A moment hierarchy for spins 1/2 on a 24-site fragment of the triangular lattice

All 24 sites have spin s = 1/2. H = Σ J Sᵢ·Sⱼ over 48 bonds:
J = 1 on the path 6–7–…–10, the path 15–16–…–19, 1–4, 1–5, 2–3, 2–6, 3–4, 3–6, 3–7, 4–5, 4–7, 4–8, 5–8, 5–9, 6–11, 6–12, 7–12, 8–13, 9–13, 9–14, 10–14, 11–12, 11–15, 11–16, 12–16, 12–17, 13–14, 13–18, 13–19, 14–19, 16–20, 17–20, 17–21, 18–21, 18–22, 19–22, 19–23, 20–21, 20–24, 21–22, 21–24, 22–23
It has 1.7×10⁷ states and 6 site symmetries. Enclose its ground-state energy E₀.

Bounds are rounded outwards (lower ones down, upper ones up). Gaps and percentages come from the printed bounds.

Luttinger–Tisza. As a matrix, J + diag(μ) ⪰ 0 for μ = 1.35 on {1,2,10,15,23,24}, 2.32 on {3,5,11,14,20,22}, 2.09 on {4,6,9,16,19,21} and 2.87 on {7,8,12,13,17,18}. Then H + ½Σ μSᵢ² is a sum of squares, and E₀ ≥ −½Σ μ s(s+1) = −½(6×1.35×0.75 + 6×2.32×0.75 + 6×2.09×0.75 + 6×2.87×0.75) ≥ −19.418. With s² instead, unentangled states have ⟨H⟩ ≥ −6.473.

Or split H into solvable pieces and their symmetry images, and add up the minima. S(A) sums the spins on the sites A:
  (1/3) S₇·S(3,6,8,12) ≥ −(1/3)×(1/2)×(2 + 1) = −1/2 [6 images]
  (1/2) S(1,4,5)² ≥ (1/2)×(1/2)×(3/2) = 3/8; likewise S(2,3,6)², S(9,10,14)², S(11,15,16)², S(19,22,23)² and S(20,21,24)²
  (1/3) S(3,4,7)² ≥ (1/3)×(1/2)×(3/2) = 1/4; likewise S(5,8,9)², S(6,11,12)², S(13,14,19)², S(16,17,20)² and S(18,21,22)²
  (1/3) S₄·S(3,8) ≥ −(1/3)×(1/2)×(1 + 1) = −1/3; likewise S₆·S(7,11), S₉·S(5,13), S₁₆·S(12,20), S₁₉·S(14,18) and S₂₁·S(17,22)
  (1/6) S(4,7,8)² ≥ (1/6)×(1/2)×(3/2) = 1/8; likewise S(6,7,12)², S(8,9,13)², S(12,16,17)², S(13,18,19)² and S(17,18,21)²
Pairs in several pieces get their full J: 2/3 + 1/3 = 1 on 3–4, 3–7, 4–7; 3×1/3 = 1 on 4–8, 7–8 (and pairs equivalent by symmetry). Subtract the squares' s(s+1) terms, 18×(3/4) = 27/2. So E₀ ≥ −6×1/2 + 6×3/8 + 6×1/4 − 6×1/3 + 6×1/8 − 27/2 = −14. Luttinger–Tisza's optimum would make 0.5 S(1,4,5)² ≈ 0.04, below its minimum.

Singlets on 1–4, 2–3, 5–9, 6–11, 7–12, 8–13, 10–14, 15–16, 17–21, 18–22, 19–23, 20–24 give E₀ ≤ −12×0.75 = −9.

Matrix-product states of spin 0 keeping 10, 30, 100 and 300 multiplets (6 s) certify E₀ ≤ −11.488, −11.551, −11.554 and −11.554. From below, minimize ⟨H⟩ over moments that obey ⟨O†O⟩ ≥ 0 for O in a growing span of operators, and two commutator conditions that any ground state meets. Quadratics are Sᵢ·Sⱼ, Sᵢ×Sⱼ and the symmetric traceless tensors SᵢᵃSⱼᵇ. Gaps are relative to the best trial energy, −11.554:
  the identity and the 24 spins, which is Luttinger–Tisza with the best μ (48 moments, <0.1 s): E₀ ≥ −19.375, gap 68%
  + quadratics on the 48 bonds (531 moments, 0.6 s): E₀ ≥ −12.274, gap 6.2%
  + ⟨[H, Sᵢ·Sⱼ×Sₖ]⟩ = 0 on connected sites, where it needs no new moments (531 moments, 0.5 s): E₀ ≥ −12.248, gap 6.0%
  + ⟨[O†, [H, O]]⟩ ≥ 0 on bonds (537 moments, 0.8 s): E₀ ≥ −12.108, gap 4.8%
So −0.5045 ≤ E₀/24 ≤ −0.4814. Entanglement gains at least −6.473 + 11.554 = 5.081, and the enclosure's width, 0.554, is 11% of that.

The quadratics gain 7.101 in reaching −12.274. That bound falls to −12.277 (under 1% of the gain lost) without Sᵢ·Sⱼ, falls to −13.054 (11% of the gain lost) without Sᵢ×Sⱼ and falls to −12.277 (under 1% of the gain lost) without the tensors.

Uncertified mean ⟨Sᵢ·Sⱼ⟩ in the last relaxation (trial state in brackets), for 60 of the 276 pairs:
  distance 1: −0.417 (−0.430) on 6 pairs like 1–4, −0.422 (−0.438) on 6 pairs like 1–5, −0.377 (−0.326) on 6 pairs like 3–4, 0.102 (0.158) on 6 pairs like 3–6, −0.306 (−0.349) on 6 pairs like 3–7, 0.057 (0.097) on 6 pairs like 4–7, −0.343 (−0.393) on 6 pairs like 4–8
  distance 2: 0.179 (0.141) on 6 pairs like 1–3
  distance 3: −0.171 (−0.127) on 6 pairs like 1–2
  distance 4: −0.079 (−0.039) on 6 pairs like 1–11
The pieces' gap of 21% arises as the trial state's unrounded correlations give (1/3) S₇·S(3,6,8,12) ≈ −0.41 against −0.5, 0.5 S(1,4,5)² ≈ 0.42 against 0.375, (1/3) S(3,4,7)² ≈ 0.36 against 0.25, (1/3) S₄·S(3,8) ≈ −0.24 against −1/3 and (1/6) S(4,7,8)² ≈ 0.19 against 0.125.

With ⟨H⟩ at most the trial energy, quadratics and commutators certify that in any ground state ⟨Sᵢ·Sⱼ⟩, averaged over the 6 pairs like 3–6, is in [−0.236, 0.237], which leaves its sign open. Likewise S(S+1) ≤ 14.6, so the total spin is at most 3.